The order of the low levels of Ne₂¹⁸⁺ at R = 0.5 bohr

Two electrons move in the continuum around fixed nuclei: Ne(1) and Ne(2) are a distance R apart, where R = 0.5. In atomic units Ĥ = h₁ + h₂ + 1/r₁₂, with h = −∇²/2 − 10/r_Ne(1) − 10/r_Ne(2). Energies omit the nuclear repulsion, 100/0.5 = 200. The point group is D∞h, of whose rotations about the z axis only multiples of 45° are used to sort the states. Levels are numbered 1¹Σg⁺, 2¹Σg⁺, … in each sector. How much of their order can be proved?

Bounds are rounded outwards (lower ones down, upper ones up). Gaps come from the printed numbers.

The states of h below −17.8 are counted by the eigenvalues above 1 of its Birman–Schwinger kernel. Expanding that in 1300 Sturmians, with a bound on the rest, shows that eigenvalue number 12 is at most 0.958, so there are only 11: 3×σg + 2×σu + πu + πg + δg. Gaussian orbitals |i⟩ approximate those, and πu + 2×σg + πg + 2×σu more allow for correlation. Bounds on their residuals prove h ≥ Σ eᵢ|i⟩⟨i| − 17.8(1 − P), where P projects on all 19. These are the main ones used below, with their radius about the centre of charge and their e:

orbital | √⟨r²⟩ | e
1σg | 0.282 | −72.448
1σu | 0.302 | −67.736
1πu | 0.435 | −32.139
2σg | 0.388 | −30.603
3σg | 0.62 | −26.552
2σu | 0.68 | −23.609
1πg | 0.56 | −23.012

Without repulsion a configuration has its bare energy, the sum of its e. A state with an electron outside P is only known to lie above −72.448 − 17.8 = −90.248, a ceiling on every bound from these orbitals. Bazley's projection restores part of the repulsion: by Cauchy–Schwarz, 1/r₁₂ is at least the operator that is (Q r₁₂ Q)⁻¹ on a set Q of configurations and 0 elsewhere, so that replacement lowers every level. Here Q holds all 361 products, and the true Ĥ in the same space gives upper bounds (8.5 s). Each gap is relative to the level's distance below the one-electron ion at −72.442.

level | leading configuration (uncertified) | its bare energy | lower | upper | gap
1¹Σg⁺ | (1σg)² 96% | −72.448 − 72.448 = −144.896 | −141.419 | −141.208 | 0.31%
1³Σu⁺ | 1σg 1σu over 99% | −72.448 − 67.736 = −140.184 | −138.107 | −138.077 | 0.046%
1¹Σu⁺ | 1σg 1σu over 99% | −72.448 − 67.736 = −140.184 | −134.746 | −134.033 | 1.2%
2¹Σg⁺ | (1σu)² 95% | −67.736 − 67.736 = −135.472 | −131.369 | −130.829 | 0.92%
1³Πu | 1σg 1πu over 99% | −72.448 − 32.139 = −104.587 | −102.348 | −102.273 | 0.25%
1¹Πu | 1σg 1πu over 99% | −72.448 − 32.139 = −104.587 | −102.085 | −101.911 | 0.59%
1³Σg⁺ | 1σg 2σg over 99% | −72.448 − 30.603 = −103.051 | −100.530 | −100.428 | 0.36%
3¹Σg⁺ | 1σg 2σg 99% | −72.448 − 30.603 = −103.051 | −100.056 | −99.708 | 1.3%
1³Πg | 1σu 1πu 99% | −67.736 − 32.139 = −99.875 | −97.633 | −97.560 | 0.29%
1¹Πg | 1σu 1πu 97% | −67.736 − 32.139 = −99.875 | −97.558 | −97.443 | 0.46%
2³Σg⁺ | 1σg 3σg over 99% | −72.448 − 26.552 = −99.000 | −97.213 | −97.167 | 0.19%
4¹Σg⁺ | 1σg 3σg 98% | −72.448 − 26.552 = −99.000 | −97.024 | −96.907 | 0.48%
2³Σu⁺ | 1σu 2σg 99% | −67.736 − 30.603 = −98.339 | −95.901 | −95.799 | 0.44%
2¹Σu⁺ | 1σu 2σg over 99% | −67.736 − 30.603 = −98.339 | −95.372 | −95.047 | 1.4%
3³Σu⁺ | 1σg 2σu 95% | −72.448 − 23.609 = −96.057 | −94.422 | −94.373 | 0.22%
3¹Σu⁺ | 1σg 2σu 89% | −72.448 − 23.609 = −96.057 | −94.362 | −94.285 | 0.35%
2³Πg | 1σg 1πg 98% | −72.448 − 23.012 = −95.460 | −93.502 | −93.348 | 0.74%
2¹Πg | 1σg 1πg 97% | −72.448 − 23.012 = −95.460 | −93.356 | −93.085 | 1.3%
4³Σu⁺ | 1σu 3σg 95% | −67.736 − 26.552 = −94.288 | −92.358 | −92.291 | 0.34%
4¹Σu⁺ | 1σu 3σg 89% | −67.736 − 26.552 = −94.288 | −92.162 | −91.978 | 0.94%

The same calculation puts every other level at −90.248 or above, so exactly 8·1 + 3·2 + 6·3 + 3·6 = 50 states lie lower, counting each level's spin and spatial degeneracy. The proved order is 1¹Σg⁺ < 1³Σu⁺ < 1¹Σu⁺ < 2¹Σg⁺ < 1³Πu < 1¹Πu < 1³Σg⁺ < 3¹Σg⁺ < 1³Πg < 1¹Πg < 2³Σg⁺ < 4¹Σg⁺ < 2³Σu⁺ < 2¹Σu⁺ < 3³Σu⁺ < 3¹Σu⁺ < {2³Πg, 2¹Πg} < 4³Σu⁺ < 4¹Σu⁺, with overlapping enclosures in braces.

Separate Temple–Lehmann bounds with correlated Gaussians narrow 1¹Σg⁺ to [−141.213768, −141.213730], 1³Σu⁺ to [−138.0787926, −138.0787490], 1¹Σu⁺ to [−134.0527674, −134.0526772] and 2¹Σg⁺ to [−130.844556, −130.844482].

Where one configuration makes up at least half of both a triplet and a singlet of the same symmetry, the best of these enclosures test Hund's rule. The means are those of the pure configuration in each spin:

configuration | levels | ⟨r₁₂⟩ | ⟨1/r₁₂⟩ | singlet − triplet | lower level
1σg 1σu | 1³Σu⁺, 1¹Σu⁺ | 0.514, 0.217 | 2.10, 6.27 | [4.0259816, 4.0261154] | triplet
1σg 1πu | 1³Πu, 1¹Πu | 0.501, 0.463 | 2.34, 2.75 | [0.188, 0.437] | triplet
1σg 2σg | 1³Σg⁺, 3¹Σg⁺ | 0.446, 0.427 | 2.65, 3.40 | [0.372, 0.822] | triplet
1σu 1πu | 1³Πg, 1¹Πg | 0.496, 0.490 | 2.37, 2.58 | [0.002, 0.190] | triplet
1σg 3σg | 2³Σg⁺, 4¹Σg⁺ | 0.635, 0.625 | 1.86, 2.16 | [0.143, 0.306] | triplet
1σu 2σg | 2³Σu⁺, 2¹Σu⁺ | 0.477, 0.419 | 2.57, 3.35 | [0.427, 0.854] | triplet
1σg 2σu | 3³Σu⁺, 3¹Σu⁺ | 0.686, 0.681 | 1.77, 2.01 | [0.011, 0.137] | triplet
1σg 1πg | 2³Πg, 2¹Πg | 0.584, 0.577 | 2.08, 2.30 | [−0.008, 0.417] | undecided
1σu 3σg | 4³Σu⁺, 4¹Σu⁺ | 0.641, 0.632 | 1.91, 2.10 | [0.129, 0.380] | triplet